Proving the ground-state spin of two spin-1 ions joined by a ligand at 95° as the hopping varies

The cluster has six orbitals and eight electrons, with model parameters in eV:
- ions A and B: orbitals d₁ and d₂ at ε = −3; U = 3, J = 0.5
- ligand L: orbitals x and y at ε = −6; U = 4, J = 1.2
Each atom has Σ εᵢnᵢ + U Σ nᵢ↑nᵢ↓, plus Kanamori's (U − 5J/2)nᵢnⱼ − 2J Sᵢ·Sⱼ + J(c†ᵢ↑c†ᵢ↓cⱼ↓cⱼ↑ + h.c.) for each pair of its orbitals. The hopping −t Σσ (c†ᵢσ cⱼσ + h.c.) has t = 1.11 for A(d₁)–L(x); t = −1.11 for B(d₁)–L(x); t = 1.01 for A(d₁)–L(y) and B(d₁)–L(y); t = 0.1 for A(d₁)–B(d₁).

Let H(λ) be this Hamiltonian with every hopping multiplied by λ. E(S) is the finite model's lowest energy with eight electrons and total spin S. Which spin is lowest at each point of 1 ≤ λ ≤ 2?

Lower bounds are rounded down, intervals where the spin is proved are rounded inwards, and those that contain a crossing outwards. Percentages come from the printed intervals.

Values on a grid prove nothing in between, but each E is a minimum of functions linear in λ, and so is concave. It therefore lies above the chord through any two lower bounds, between their points, and below the straight line ⟨H(λ)⟩ of any one trial state, whose slope is that state's hopping energy per unit λ. The lower bounds below come from verified Cholesky factorizations (the numbers of multiplets are 105 for S = 0, 105 for S = 1 and 15 for S = 2; 0.2 s in all), and the lines from the lowest state at each point, rounded upwards.

λ | E(0) ≥ | line above E(0) | E(1) ≥ | line above E(1) | E(2) ≥ | line above E(2)
1 | −22.5583 | −20.1444 − 2.4137λ | −22.5678 | −20.1366 − 2.4311λ | −22.5856 | −20.1239 − 2.4615λ
1.1 | −22.8035 | −20.0659 − 2.4885λ | −22.8147 | −20.0596 − 2.5045λ | −22.8354 | −20.0502 − 2.5318λ
1.15 | −22.9287 | −20.0286 − 2.5217λ | −22.9407 | −20.0233 − 2.5367λ | −22.9627 | −20.0159 − 2.5623λ
1.172 | −22.9844 | −20.0125 − 2.5356λ | −23.0178 | −18.6476 − 3.7287λ | −23.0192 | −20.0014 − 2.5748λ
1.2 | −23.0738 | −17.254 − 4.8497λ | −23.1225 | −18.6238 − 3.7487λ | −23.0915 | −19.9834 − 2.59λ
1.245 | −23.2929 | −17.2088 − 4.8867λ | −23.2919 | −18.5864 − 3.7794λ | −23.2086 | −19.9554 − 2.6129λ
2 | −27.1549 | −16.5709 − 5.2919λ | −26.2865 | −18.0695 − 4.1084λ | −25.2769 | −19.6253 − 2.8257λ

The lines above E(0) from λ = 1.245 and 2 meet at λ ≈ 1.5743, at a height of −24.9019. The nearest rival chord, under E(1), is at −24.5980 there and clears both ends too, so S = 0 on that whole interval. Between λ = 1.2 and 1.245, the chord under E(0) minus the line −18.6238 − 3.7487λ above E(1) goes from 0.04844 to −0.0019685, which gives S = 1 from 1.2 up to 1.243. The points were chosen one at a time, each near the middle of a long stretch that was still open. Using every interval's chords and the lines from its two ends, they decide this much:

point added | proved | share of the range left open
1 and 2 | S = 2 on (1, 1.01); S = 0 on (1.45, 2) | 44%
1.2 | S = 2 on (1, 1.05); S = 1 on (1.18, 1.23); S = 0 on (1.26, 2) | 16%
1.1 | S = 2 on (1, 1.137); S = 1 on (1.175, 1.235); S = 0 on (1.255, 2) | 5.8%
1.15 | S = 2 on (1, 1.17); S = 1 on (1.174, 1.235); S = 0 on (1.255, 2) | 2.4%
1.245 | S = 2 on (1, 1.1703); S = 1 on (1.1738, 1.2439); S = 0 on (1.2443, 2) | 0.39%
1.172 | S = 2 on (1, 1.17308); S = 1 on (1.17337, 1.24394); S = 0 on (1.24426, 2) | 0.061%

The quintet and the triplet cross somewhere in 1.17308 ≤ λ ≤ 1.17337. At λ = 1.172 their lines' slopes are −2.5748 and −3.7287, so raising λ favours the triplet. The triplet and the singlet cross somewhere in 1.24394 ≤ λ ≤ 1.24426. At λ = 1.245 their lines' slopes are −3.7794 and −4.8867, so raising λ favours the singlet.